The low levels of Li₄H₂¹³⁺ as a piece of the face-centred cubic lattice

Nuclei 1–6, of charges 1, 3, 3, 3, 3, 1, are fixed at (0,0,0), (1,0,1), (2,0,0), (2,1,1), (3,0,1) and (4,1,1), in units of 1.2/√2. An electron in ℝ³, at distances r₁, …, r₆ from them, has H = −½Δ − 1/r₁ − 3/r₂ − 3/r₃ − 3/r₄ − 3/r₅ − 1/r₆ in atomic units. Which levels lie below −8.405, and in what order?

Bounds are rounded outwards (lower ones down, upper ones up). Gaps come from the printed bounds.

The point group C₂ makes the sites within {1,6}, {2,5} and {3,4} equivalent. Its 2 symmetry sectors are named here by a function that belongs to each, about the centroid, (s) being the invariant one. The second level of (s) is called 2(s). One s orbital on each of the 6 sites spans 3×(s) and 3×(x), and the 18 p orbitals span 9×(s) and 9×(x).

The table gives the distances Rᵢⱼ and, from their unrounded values, the potential of the other charges Zⱼ and ⟨H⟩ (rounded up) in each nucleus's own 1s orbital.
site | to 1 | to 2 | to 3 | to 4 | to 5 | to 6 | Σ Zⱼ/Rᵢⱼ | 1s energy
1 | 0 | 1.2 | 1.70 | 2.08 | 2.68 | 3.6 | 7.11 | −6.85
2 | 1.2 | 0 | 1.2 | 1.2 | 1.70 | 2.68 | 7.97 | −12.4
3 | 1.70 | 1.2 | 0 | 1.2 | 1.2 | 2.08 | 8.57 | −13.0

By Birman–Schwinger, the levels below −(4.1)²/2 are as many as the eigenvalues above 4.1 of Σ ZᵢPᵢₙ/n, where Zᵢ is site i's charge and Pᵢₙ projects on its shell n of Sturmians (hydrogen orbitals with exponent 4.1) in the inner product of −½Δ + 8.405. Past shell N, replacing 1/n by 0 can only lower that count, and by 1/(N+1) only raise it. The larger count is finite once 14/(N+1) < 4.1, from N = 3 on. Interval arithmetic gives these numbers of levels in each sector, and of states in all:
N | (s) | (x) | states | time
2 | ≥1 | ≥0 | ≥1 | 6 ms
3 | 1–10 | 0–9 | 1–19 | 20 ms
4 | 2–5 | 2–4 | 4–9 | 40 ms
6 | 2–3 | 2 | 4–5 | 0.1 s
8 | 3 | 2 | 5 | 0.5 s
So exactly 5 states, not counting spin, lie below −8.405.

Moving the exponent from 4.1 until a count changes encloses each level E.
level | N=4 (0.2 s) | N=6 (0.3 s) | N=9 (2.6 s) | functions | last gap/(−E)
1(s) | [−15.4, −12.6] | [−14.58, −13.83] | [−14.40, −14.21] | 855 | 1%
2(s) | [−13.9, −8.8] | [−12.3, −10.7] | [−11.84, −11.37] | 855 | 4%
3(s) | [−9.74, −6.69] | [−8.98, −8.39] | [−8.875, −8.782] | 855 | 1%
1(x) | [−14.3, −10.0] | [−13.0, −11.5] | [−12.57, −12.20] | 855 | 3%
2(x) | [−14.1, −9.7] | [−12.8, −11.4] | [−12.46, −12.11] | 855 | 3%
Of 6 pairs of levels in different sectors, these columns order 1, 4 and 6. N = 9 proves 1(s) < (1(x), 2(x), overlapping) < 2(s) < 3(s).

The counts are also what Lehmann's method needs. If (H−λ)(H+8.405) is negative on the span of m independent trial functions of a sector, the top m of its counted levels lie above λ. With Ritz's upper bounds, even-tempered s, p, d and f Gaussians of that symmetry give
1(x) in [−12.42366, −12.42336] and 2(x) in [−12.32247, −12.32218] (456 functions, 36 s).
Taking the better of each pair of bounds, 1(s) < 1(x) < 2(x) < 2(s) < 3(s).

The first excitation, to 1(x), costs between 1.78 and 1.98.

With all lengths times 0.5, N = 9 gives 1(s) in [−24.097, −24.025], 1(x) in [−17.96, −17.83], 2(x) in [−16.67, −16.55], 2(s) in [−15.27, −15.15] and 3(s) in [−12.163, −12.107]. So these levels have the same order at both sizes.